Keeping one direction of a positive remainder for a quartic potential in four dimensions

(a) A particle in four dimensions has H = −∇² + V with V = 2r⁴ (ħ²/2m = 1). E₀ is its lowest energy. Compare V with a solvable potential, then improve that bound by the Cauchy–Schwarz inequality.
(b) E₀ is its lowest energy with angular momentum ℓ = 2. The rest is as in (a).
(c) E₀ is its lowest energy with angular momentum ℓ = 3. The rest is as in (a).

Bounds are rounded outwards (lower ones down, upper ones up). Percentages come from the rounded numbers as printed.

(a) The ground state has no node, so work among radial states. Here ∇²ψ = ψ″ + 3ψ′/r, with weight r³.

With the harmonic potential V₀ = 25r²/4, H₀ has levels eₙ = (5/2)(4n + 4). It has φ = e^(−5r²/4) at energy e₀ = 10 and a gap Δ = 10 above it. The remainder P = V − V₀ + 49/10 is nonnegative,
  V − V₀ + 49/10 = 2r⁴ − 25r²/4 + 49/10 = 2(r² − 25/16)² + 11/640 ≥ 0
and dropping it gives E₀ ≥ 10 − 49/10 = 51/10.

Keep instead P ≥ |Pφ⟩⟨Pφ|/⟨P⟩ and H₀ ≥ e₀ + Δ(1 − |φ⟩⟨φ|). Their sum exceeds e₀ by at least the lower eigenvalue δ of a 2 × 2 matrix on the span of φ and Pφ, with trace Δ + ⟨P²⟩/⟨P⟩ and determinant Δ⟨P⟩. Averaging over the normalized φ², ⟨rⁿ⁺²⟩/⟨rⁿ⟩ = (n + 4)/5, so ⟨r²⟩ = 4/5, ⟨r⁴⟩ = 24/25, ⟨r⁶⟩ = 192/125 and ⟨r⁸⟩ = 384/125. Then
  ⟨P⟩ = ⟨2r⁴ − 25r²/4 + 49/10⟩ = 48/25 − 5 + 49/10 = 91/50
  ⟨P²⟩ = ⟨4r⁸ − 25r⁶ + 4693r⁴/80 − 245r²/4 + 2401/100⟩ = 1536/125 − 192/5 + 14079/250 − 49 + 2401/100 = 2607/500
  trace = 10 + (2607/500)/(91/50) = 11707/910 and determinant = 91/5
so E₀ ≥ 51/10 + δ = 51/10 + 11707/1820 − √((11707/1820)² − 91/5) > 6.7182. From above, φ itself gives E₀ ≤ 51/10 + 91/50 = 173/25 = 6.92.

Take ψ = (1 + 2r²/3)φ with φ = e^(−3r²/2), so that ψ′/φ = −2r³ − 5r/3. Averaging over the normalized φ², ⟨rⁿ⁺²⟩/⟨rⁿ⟩ = (n + 4)/6, so ⟨r²⟩ = 2/3, ⟨r⁴⟩ = 2/3, ⟨r⁶⟩ = 8/9 and ⟨r⁸⟩ = 40/27. Then
  norm = ⟨4r⁴/9 + 4r²/3 + 1⟩ = 8/27 + 8/9 + 1 = 59/27
  kinetic = ⟨4r⁶ + 20r⁴/3 + 25r²/9⟩ = 32/9 + 40/9 + 50/27 = 266/27
  potential = ⟨8r⁸/9 + 8r⁶/3 + 2r⁴⟩ = 320/243 + 64/27 + 4/3 = 1220/243
and E₀ ≤ (266/27 + 1220/243)/(59/27) = 3614/531 < 6.8061.

So 6.7182 ≤ E₀ ≤ 6.8061, a gap of 1.3% of the zero-point energy. Numerically (uncertified) E₀ ≈ 6.79630. On the same scale the lower bounds 5.1000 and 6.7182 miss it by 25% and 1.1%, and the upper bounds 6.9200 and 6.8061 by 1.8% and 0.14%. The projection recovers 95% of what dropping P lost.

(b) Writing ψ = r²Yf(r), with Y a spherical harmonic, makes f a radial function in 8 dimensions, with ∇²f = f″ + 7f′/r and weight r⁷.

With the harmonic potential V₀ = 64r²/9, H₀ has levels eₙ = (8/3)(4n + 8). It has φ = e^(−4r²/3) at energy e₀ = 64/3 and a gap Δ = 32/3 above it. The remainder P = V − V₀ + 19/3 is nonnegative,
  V − V₀ + 19/3 = 2r⁴ − 64r²/9 + 19/3 = 2(r² − 16/9)² + 1/81 ≥ 0
and dropping it gives E₀ ≥ 64/3 − 19/3 = 15.

Averaging over the normalized φ², ⟨rⁿ⁺²⟩/⟨rⁿ⟩ = 3(n + 8)/16, so ⟨r²⟩ = 3/2, ⟨r⁴⟩ = 45/16, ⟨r⁶⟩ = 405/64 and ⟨r⁸⟩ = 8505/512. Then
  ⟨P⟩ = ⟨2r⁴ − 64r²/9 + 19/3⟩ = 45/8 − 32/3 + 19/3 = 31/24
  ⟨P²⟩ = ⟨4r⁸ − 256r⁶/9 + 6148r⁴/81 − 2432r²/27 + 361/9⟩ = 8505/128 − 180 + 7685/36 − 1216/9 + 361/9 = 5665/1152
  trace = 32/3 + (5665/1152)/(31/24) = 7179/496 and determinant = 124/9
so E₀ ≥ 15 + δ = 15 + 7179/992 − √((7179/992)² − 124/9) > 16.024. From above, φ itself gives E₀ ≤ 15 + 31/24 = 391/24 < 16.292.

Take f = (1 + r²)φ with φ = e^(−7r²/4), so that f′/φ = −7r³/2 − 3r/2. Averaging over the normalized φ², ⟨rⁿ⁺²⟩/⟨rⁿ⟩ = (n + 8)/7, so ⟨r²⟩ = 8/7, ⟨r⁴⟩ = 80/49, ⟨r⁶⟩ = 960/343 and ⟨r⁸⟩ = 1920/343. Then
  norm = ⟨r⁴ + 2r² + 1⟩ = 80/49 + 16/7 + 1 = 241/49
  kinetic = ⟨49r⁶/4 + 21r⁴/2 + 9r²/4⟩ = 240/7 + 120/7 + 18/7 = 54
  potential = ⟨2r⁸ + 4r⁶ + 2r⁴⟩ = 3840/343 + 3840/343 + 160/49 = 8800/343
and E₀ ≤ (54 + 8800/343)/(241/49) = 27322/1687 < 16.196.

So 16.024 ≤ E₀ ≤ 16.196, a gap of 1.1% of the height above the bottom of the well. Numerically (uncertified) E₀ ≈ 16.1813. On the same scale the lower bounds 15.000 and 16.024 miss it by 7.3% and 0.97%, and the upper bounds 16.292 and 16.196 by 0.68% and 0.091%. The projection recovers 87% of what dropping P lost.

(c) Writing ψ = r³Yf(r), with Y a spherical harmonic, makes f a radial function in 10 dimensions, with ∇²f = f″ + 9f′/r and weight r⁹.

With the harmonic potential V₀ = 9r², H₀ has levels eₙ = 3(4n + 10). It has φ = e^(−3r²/2) at energy e₀ = 30 and a gap Δ = 12 above it. The remainder P = V − V₀ + 81/8 is nonnegative,
  V − V₀ + 81/8 = 2r⁴ − 9r² + 81/8 = 2(r² − 9/4)² ≥ 0
and dropping it gives E₀ ≥ 30 − 81/8 = 159/8.

Averaging over the normalized φ², ⟨rⁿ⁺²⟩/⟨rⁿ⟩ = (n + 10)/6, so ⟨r²⟩ = 5/3, ⟨r⁴⟩ = 10/3, ⟨r⁶⟩ = 70/9 and ⟨r⁸⟩ = 560/27. Then
  ⟨P⟩ = ⟨2r⁴ − 9r² + 81/8⟩ = 20/3 − 15 + 81/8 = 43/24
  ⟨P²⟩ = ⟨4r⁸ − 36r⁶ + 243r⁴/2 − 729r²/4 + 6561/64⟩ = 2240/27 − 280 + 405 − 1215/4 + 6561/64 = 11627/1728
  trace = 12 + (11627/1728)/(43/24) = 48779/3096 and determinant = 43/2
so E₀ ≥ 159/8 + δ = 159/8 + 48779/6192 − √((48779/6192)² − 43/2) > 21.384. From above, φ itself gives E₀ ≤ 159/8 + 43/24 = 65/3 < 21.667.

Take f = (1 + r²)φ with φ = e^(−7r²/4), so that f′/φ = −7r³/2 − 3r/2. Averaging over the normalized φ², ⟨rⁿ⁺²⟩/⟨rⁿ⟩ = (n + 10)/7, so ⟨r²⟩ = 10/7, ⟨r⁴⟩ = 120/49, ⟨r⁶⟩ = 240/49 and ⟨r⁸⟩ = 3840/343. Then
  norm = ⟨r⁴ + 2r² + 1⟩ = 120/49 + 20/7 + 1 = 309/49
  kinetic = ⟨49r⁶/4 + 21r⁴/2 + 9r²/4⟩ = 60 + 180/7 + 45/14 = 1245/14
  potential = ⟨2r⁸ + 4r⁶ + 2r⁴⟩ = 7680/343 + 960/49 + 240/49 = 16080/343
and E₀ ≤ (1245/14 + 16080/343)/(309/49) = 31055/1442 < 21.537.

So 21.384 ≤ E₀ ≤ 21.537, a gap of 0.71% of the height above the bottom of the well. Numerically (uncertified) E₀ ≈ 21.5165. On the same scale the lower bounds 19.875 and 21.384 miss it by 7.6% and 0.62%, and the upper bounds 21.667 and 21.537 by 0.70% and 0.095%. The projection recovers 92% of what dropping P lost.